Quantum free energy of scalar vibrations on a three-dimensional net with coordination 3, 5 and 6 at T = 1/10

The infinite net has sites A, B and C in each cell (r₁,r₂,r₃). The bonds are A–B, A–B(0,1,0), A–C, A–C(0,1,0), A–C(0,0,−1), B–C(1,0,0), C–C(1,0,0) and their translates, where a bare letter means cell 0. Each site has one displacement u, with mass 1 and a pinning energy (1/2)u². Bonds have energy ½κ(u − u′)², with κ = 1 on every bond. With ħ and Boltzmann's constant 1, bound W, the excess of the quantum over the classical free energy per mode.

Bounds are rounded outwards (lower ones down, upper ones up), and the gaps between them come from the printed numbers.

W is the mean of g = T ln(sinh y/y), y = 5√x, over the eigenvalues x = ω² of D, the matrix of force constants. As a sum of T ln(1 + x/ν²) over Matsubara frequencies ν, g(x) has derivatives of alternating sign. The absolute entries of D map the site weights (2, 1, 3) to (23, 11, 34), at most 23/2 times as much, so x ≤ 23/2, and pinning gives x ≥ 1.

Summing the squares in a row of Dᵏ gives the diagonal of D²ᵏ.
At A, D²: 6² + 5×1² = 41; D⁴: 41² + 3×13² + 2×10² + 4×2² + 11×1² = 2415; D⁶: 305² + 2×139² + 137² + 2×85² + 2×37² + 2×35² + 4×20² + 4×19² + 3×17² + 2×5² + 3×3² + 16×2² + 19×1² = 174145.
At B, D²: 4² + 3×1² = 19; D⁴: 19² + 11² + 2×10² + 3² + 10×1² = 701; D⁶: 107² + 103² + 2×85² + 52² + 18² + 7×17² + 2×14² + 6×3² + 5×2² + 22×1² = 42047.
At C, D²: 7² + 6×1² = 55; D⁴: 55² + 2×14² + 3×13² + 11² + 3² + 2×2² + 17×1² = 4079; D⁶: 463² + 2×160² + 2×139² + 137² + 103² + 52² + 2×37² + 2×21² + 10×20² + 18² + 4×17² + 13×3² + 11×2² + 17×1² = 345571.

For k = 0, 1, …, the moments mₖ = ⟨xᵏ⟩ begin 1, 17/3, 115/3, 875/3, 7195/3, 62387/3, 561763/3, 5201255/3. The means of (23/2 − x)xᵏ begin 35/6, 161/6, 895/6, 5735/6, 40711/6, 311375/6. Those of (x − 1)xᵏ begin 14/3, 98/3, 760/3, 6320/3, 55192/3, 499376/3, and with both factors 21, 367/3, 2420/3, 17488/3.

A Gauss, Radau or Lobatto rule replaces the spectrum by a few weighted nodes with the same moments up to order K, fixing none, one or both ends of x's range as nodes. The others are the roots of a polynomial that is orthogonal under the weight which vanishes at those ends. The rule integrates a Hermite interpolant of g, whose remainder has one sign, so rules with a node at 1 give lower bounds and the others upper bounds.
K = 1: Lobatto gives (5/9) g(1) + (4/9) g(23/2) ≈ 0.1499 + 0.5970, so W ≥ 0.746.
   Gauss gives g(17/3), so W ≤ 0.874.
K = 2: Radau gives (2/9) g(1) + (7/9) g(7) ≈ 0.060 + 0.774, so W ≥ 0.834.
   Radau gives (175/207) g(23/5) + (32/207) g(23/2) ≈ 0.64743 + 0.20765, so W ≤ 0.856.
K = 3: Lobatto gives (193/1368) g(1) + 0.76692 g(367/63) + (592/6435) g(23/2) ≈ 0.03805 + 0.68135 + 0.12357, so W ≥ 0.8429.
   Gauss, from the roots of 28x² − 335x + 825, gives 0.56274 g(3.4678) + 0.43726 g(8.4965) ≈ 0.35940 + 0.48982, so W ≤ 0.8493.
K = 4: Radau, from the roots of 259x² − 3500x + 10440, gives (535/7199) g(1) + 0.60607 g(4.4449) + 0.3196 g(9.069) ≈ 0.0200 + 0.4541 + 0.3724, so W ≥ 0.8465.
   Radau, from the roots of 2702x² − 28315x + 61155, gives 0.4454 g(3.044) + 0.5085 g(7.435) + 0.04608 g(23/2) ≈ 0.2612 + 0.5252 + 0.0619, so W ≤ 0.8483.
K = 5: Lobatto, from the roots of 17771x² − 213604x + 561696, gives 0.050941 g(1) + 0.519359 g(3.88588) + 0.3992746 g(8.133931) + 0.030425 g(23/2) ≈ 0.013741 + 0.357062 + 0.435585 + 0.040867, so W ≥ 0.84725.
   Gauss, from the roots of 535x³ − 9731x² + 52320x − 79500, gives 0.3095 g(2.588) + 0.485835 g(5.94959) + 0.2046533 g(9.651349) ≈ 0.162970 + 0.437331 + 0.247573, so W ≤ 0.84788.
K = 6: Radau, from the roots of 4547x³ − 89466x² + 536044x − 948228, gives 0.02810 g(1) + 0.38534 g(3.2002) + 0.42315 g(6.5954) + 0.16341 g(9.8802) ≈ 0.00758 + 0.23353 + 0.40601 + 0.20048, so W ≥ 0.84760.
   Radau, from the roots of 391387x³ − 6554535x² + 32361800x − 45387012, gives 0.25658 g(2.4082) + 0.46109 g(5.3679) + 0.26613 g(8.9709) + 0.016197 g(23/2) ≈ 0.12873 + 0.38923 + 0.30808 + 0.02176, so W ≤ 0.84780.

Gaps are relative to the last row's midpoint, W ≈ 0.848, and some odd K are skipped.
K | W ≥ | W ≤ | gap/W
6 | 0.84760 | 0.84780 | 0.024%
7 | 0.847682 | 0.847755 | 0.0086%
8 | 0.847711 | 0.847741 | 0.0035%
10 | 0.8477244 | 0.8477295 | 0.00060%
12 | 0.84772715 | 0.84772804 | 0.00010%
13 | 0.84772739 | 0.84772779 | 4.7×10⁻⁵%
These rules and 16 exact moments took 0.1 s. The Wigner–Kirkwood series begins 85/36 − 2875/216 + 78125/486 − 22484375/9072 ≈ −2329, with growing terms. At K = 8, knowing only x ≤ 23 gives W ≤ 0.847749, and having no ceiling W ≤ 0.847755, which multiply the gap by 1.3 and 1.5. A floor of 0 in place of 1 gives W ≥ 0.847650, which multiplies it by 3.0.

The derivatives of √x and ln x alternate too, so the K = 13 rules put the zero-point energy per mode at 1.1591253 ≤ ⟨ω⟩/2 ≤ 1.1591266. Applied to T ln(2 sinh y), which includes the classical T ln(ω/T), they give the whole free energy per mode, 1.1591253 ≤ f ≤ 1.1591266.